Casimir inequalities for a spin-(½, 5/2) Heisenberg strip with two sites, one triangle and one square per cell

Each cell n ∈ ℤ has spins aₙ and bₙ of lengths ½ and 5/2 (ħ = 1), and

H = Σₙ [aₙ·bₙ + aₙ·bₙ₊₁ + bₙ·aₙ₊₁ + aₙ·aₙ₊₂].

Bound the ground-state energy per cell, e, in exact rationals by adding angular momenta.

Bounds and percentage ranges are rounded outwards (lower ends down, upper ends up), but a fraction's decimal after ≈ is rounded to the nearest. The gap and percentages come from the printed bounds.

Averaged over n, let x = ⟨aₙ·bₙ⟩, y = ⟨aₙ·bₙ₊₁ + bₙ·aₙ₊₁⟩/2 and z = ⟨aₙ·aₙ₊₂⟩, so that e = x + 2y + z. A block here is two groups of spins, with one coupling inside each and one between them. The pairs in a group of total length A add up to [A(A + 1) − Σs(s + 1)]/2, and groups of lengths A ≥ B have a scalar product in [−B(A + 1), AB]. A block's lowest level, averaged over its images under the lattice's symmetries, is a linear inequality on the means, and a linear program combines these.

Single bonds give x ≥ −7/4, y ≥ −7/4 and z ≥ −3/4, so e ≥ −7/4 − 7/2 − 3/4 = −6.

Blocks of three spins:
- a₂·(b₁ + b₂) ≥ −½×(5 + 1), so x + y ≥ −3 (the last optimum had −7/2).
- a₂·(b₁ + b₃) ≥ −½×(5 + 1), so y ≥ −3/2 (was −7/4).
- With a₁ + a₃ of length 0 or 1, 2 b₂·(a₁ + a₃) + 7 a₁·a₃ is at least 0 − 21/4 = −21/4 or −7 + 7/4 = −21/4, so 4y + 7z ≥ −21/4 (was −49/4).
Then e = (x + y) + (3/7)y + (1/7)(4y + 7z) ≥ −3 − 9/14 − 3/4 = −123/28 ≈ −4.3929. An optimal point is x = −3/2, y = −3/2, z = 3/28.

Blocks of four spins:
- a₂·(b₁ + b₂ + b₃) ≥ −½×(15/2 + 1), so x + 2y ≥ −17/4 (was −9/2).
Then e = (4/7)(x + y) + (3/7)(x + 2y) + (1/7)(4y + 7z) ≥ −12/7 − 51/28 − 3/4 = −30/7 ≈ −4.2857. An optimal point is x = −7/4, y = −5/4, z = −1/28. Such blocks of five or six gain nothing in x, y and z alone.

Bring in the uncoupled p = ⟨aₙ·aₙ₊₁⟩, which must cancel in the end:
- With a₁ + a₂ of length 0 or 1, (a₁ + a₂)·(b₁ + b₂) + 6 a₁·a₂ is at least 0 − 9/2 = −9/2 or −6 + 3/2 = −9/2, so x + y + 3p ≥ −9/4.
- With a₁ + a₃ of length 0 or 1, −2 a₂·(a₁ + a₃) + a₁·a₃ is at least 0 − 3/4 = −3/4 or −1 + 1/4 = −3/4, so z − 4p ≥ −3/4.
Then e = (3/5)(x + 2y) + (2/5)(x + y + 3p) + (1/10)(4y + 7z) + (3/10)(z − 4p) ≥ −51/20 − 9/10 − 21/40 − 9/40 = −21/5 = −4.2. An optimal point is x = −29/20, y = −7/5, z = 1/20, p = 1/5.

Bring in the uncoupled q = ⟨bₙ·bₙ₊₁⟩, r = ⟨aₙ·bₙ₊₂ + bₙ·aₙ₊₂⟩/2 and t = ⟨bₙ·bₙ₊₂⟩, which must cancel in the end:
- With a₁ + a₃ of length 0 or 1, (a₁ + a₃)·(b₁ + b₂) + 6 a₁·a₃ is at least 0 − 9/2 = −9/2 or −6 + 3/2 = −9/2, so x + 2y + 6z + r ≥ −9/2.
- With b₂ + a₃ + b₃ of length ½, 3/2, 5/2, 7/2, 9/2 or 11/2, −9 b₁·(b₂ + a₃ + b₃) + 5 (b₂·a₃ + b₂·b₃ + a₃·b₃) is at least −55, −70, −80, −85, −85 or −80, so 5x + 5y − 4q − 9r − 9t ≥ −85.
- With b₁ + b₂ + b₃ of length ½, 3/2, 5/2, 7/2, 9/2, 11/2, 13/2 or 15/2, 15 a₂·(b₁ + b₂ + b₃) + b₁·b₂ + b₁·b₃ + b₂·b₃ is at least −24, −30, −35, −39, −42, −44, −45 or −45, so 15x + 30y + 2q + t ≥ −45.
- With a₁ + b₁ and a₃ + b₃ of lengths (2, 2), (2, 3), (3, 2) or (3, 3), −3 (a₁ + b₁)·(a₃ + b₃) + 2 a₁·b₁ + 3 a₃·b₃ is at least −12 − 7/2 − 21/4 = −83/4, −18 − 7/2 + 15/4 = −71/4, −18 + 5/2 − 21/4 = −83/4 or −27 + 5/2 + 15/4 = −83/4, so 5x − 3z − 6r − 3t ≥ −83/4.
- With b₂ + a₃ of length 2 or 3, −6 b₁·(b₂ + a₃) + 5 b₂·a₃ is at least −30 − 35/4 = −155/4 or −45 + 25/4 = −155/4, so 5y − 6q − 6r ≥ −155/4.
Then e = (9627/58087)(x + 2y + 6z + r) + (189/58087)(5x + 5y − 4q − 9r − 9t) + (3021/58087)(15x + 30y + 2q + t) + (440/58087)(5x − 3z − 6r − 3t) + (235/58087)(4y + 7z) + (881/58087)(5y − 6q − 6r) ≥ −86643/116174 − 16065/58087 − 135945/58087 − 9130/58087 − 4935/232348 − 136555/232348 = −239834/58087 ≈ −4.1289.

All two-group blocks of up to six among nine consecutive spins (ordered a₁, b₁, a₂, …), with 13 unknowns, give e ≥ −4.0441 from 12 inequalities, a separate certificate that is not printed. The uncoupled p, q, r and t were picked with hindsight, by trying subsets of the means in this program's certificate.

From above, take products of blocks in which two groups at full length are coupled to their least total spin. The projection theorem gives the moments, and a bond between blocks has their product. Periods of 1, 2, 3 and 4 cells were searched.
- Single spins, repeated every cell: point a₁ up and b₁ down. Then x = −5/4, y = −5/4 and z = 1/4, so e ≤ −7/2 = −3.5.
- Pairs: nothing lower was found.
- Up to four spins, repeated every two cells: couple b₁ + b₂ (spin 5) with a₁ + a₂ (spin 1) to total spin 4, pointing up, so that, for example, ⟨a₁·b₁⟩ = −3/2, ⟨bᶻ₁⟩ = 12/5 and ⟨aᶻ₁⟩ = −2/5. Then x = −3/2, y = (−2×3/2 − 2×24/25)/4 = −123/100 and z = 4/25, so e ≤ −19/5 = −3.8.

Numerically, locally translation-invariant density matrices on 7 spins certify e ≥ −4.029 (0.8 s for the best cluster tried), and a matrix-product state of bond dimension 32 certifies e ≤ −4.014 (0.9 s). The gap between the rational bounds −4.0441 (from all two-group blocks) and −19/5 is 0.244, about 6.1% of |e| ≈ 4.014. By the numerical bounds, the rational lower bound's own error is 6 to 13% of that gap.

The matrix-product state has x = −1.432, y = −1.393, z = 0.203, p = 0.229, q = 6.145, r = −1.062 and t = 6.009 (uncertified). Its excess over −239834/58087 is the sum of each inequality's slack times its multiplier:

inequality | slack | multiplier | product
x + 2y + 6z + r ≥ −9/2 | 0.438 | 9627/58087 | 0.073
5x + 5y − 4q − 9r − 9t ≥ −85 | 1.772 | 189/58087 | 0.006
15x + 30y + 2q + t ≥ −45 | 0.029 | 3021/58087 | 0.002
5x − 3z − 6r − 3t ≥ −83/4 | 1.326 | 440/58087 | 0.010
4y + 7z ≥ −21/4 | 1.099 | 235/58087 | 0.004
5y − 6q − 6r ≥ −155/4 | 1.287 | 881/58087 | 0.020

These products, from the rounded means, add up to 0.115.

With coupling J on the z bonds, e = x + 2y + Jz. Keep to coupled pairs. Other blocks then matter too:
- a₁·(b₁ + a₃) ≥ −½×(3 + 1), so x + z ≥ −2.

J | optimal x, y, z | e ≥
0 to 7/2 | −7/4, −5/4, −1/28 | −17/4 − (1/28)J
7/2 to 4 | −7/4, −7/8, −1/4 | −7/2 − (1/4)J